Two-photon Rabi model with a Kerr term: can a converged truncation be trusted?

A doublet (σz = ±1, σ₊ = σ₋† = |↑⟩⟨↓|) couples to an untruncated oscillator a. In units of a's quantum,
H = a†a + 2.5σz + 0.001a†²a² + 0.52(a² + a†²)(σ₊ + σ₋).
Among the states that H connects to |0,↓⟩ (no quanta), the lowest level seems to settle when a few are kept. Is that plateau the sector's ground energy?

Bounds are rounded outwards (lower ones down, upper ones up). Gaps and percentages come from the printed numbers, and the percentage for the plateau is rounded up.

a²σ₊ annihilates |0,↓⟩, and a†²σ₊ and a†²σ₋ alternately generate |0,↓⟩, |2,↑⟩, |4,↓⟩, |6,↑⟩, |8,↓⟩, …. In this chain d(n) = ⟨n|H|n⟩ and β(n) = ⟨n−1|H|n⟩², counting sites from 0.
|4j,↓⟩: d(2j) = 4j − 2.5 + 0.001(4j)(4j−1) = 0.016j² + 3.996j − 2.5, β(2j) = 0.2704(4j)(4j−1).
|4j+2,↑⟩: d(2j+1) = (4j+2) + 2.5 + 0.001(4j+2)(4j+1) = 0.016j² + 4.012j + 4.502, β(2j+1) = 0.2704(4j+2)(4j+1).
Thus d = −2.5, 4.502, 1.512, 8.53, 5.556, 12.59, 9.632, 16.682, … and β = 0, 0.5408, 3.2448, 8.112, 15.1424, 24.336, 35.6928, 49.2128, ….

Cut after sites 1, 2, 3, 4, 6 and 8, the chain gives the upper bounds −2.576401, −2.585894, −2.588256, −2.588878, −2.589155 and −2.589194.

Further along, a flat wave of alternating sign has about this energy:
n | (d(n) + d(n+1))/2 | β(n+1) | β(n+2) | mean d minus both √β
2 | 5.021 | 8.112 | 15.1424 | −1.72
4 | 9.073 | 24.336 | 35.6928 | −1.83
10 | 21.421 | 124.9248 | 149.2608 | −1.97
20 | 42.641 | 465.6288 | 511.5968 | −1.56
40 | 87.481 | 1795.9968 | 1885.2288 | 1.68
100 | 241.201 | 10978.7808 | 11197.8048 | 30.6
200 | 561.401 | 43589.0208 | 44024.3648 | 143
400 | 1441.801 | 173705.5008 | 174573.4848 | 607

For any weight q > 0, a link can lower the energy by at most qψ(n)² + (β/q)ψ(n−1)², by a completed square. So H ≥ diag R, with R(n) = d(n) − q(n) − β(n+1)/q(n+1) and q(0) = 0. The weights q(2j) = 0.5(4j) and q(2j+1) = 0.52(4j+2) give
R(2j) = 0.016j² + 3.996j − 2.5 − 0.5(4j) − 0.52(4j+1) = 0.016j² − 0.084j − 3.02,
R(2j+1) = 0.016j² + 4.012j + 4.502 − 0.52(4j+2) − 0.5408(4j+3) = 0.016j² − 0.2312j + 1.8396.
So the lowest energy is E ≥ R(6) = −3.128.

Now keep up to 17 sites exact. Positive Schur pivots on those sites prove each lower bound. With S = d(0) − E ≈ 0.0892:
last site kept | lower (pivots) | upper (chain cut there) | gap/S | time
2 | −3.13 (tail) | −2.58 | 6.2 | 5 ms
4 | −3.13 (tail) | −2.58 | 6.2 | 4 ms
6 | −3.10 (tail) | −2.58 | 5.8 | 4 ms
9 | −3.04 (tail) | −2.58 | 5.2 | 4 ms
13 | −2.83 (tail) | −2.58 | 2.8 | 6 ms
16 | −2.58920363 | −2.58920350 | 1.5e-6 | 5 ms
(tail): set by the least R further out.

So the plateau is the lowest level, to within 0.02% of S. The last trial state peaks on site 0, |0,↓⟩, with ⟨a†a⟩ ≈ 0.0534 and ⟨σz⟩ ≈ −0.970 (uncertified). The first bound is short by 604% of S.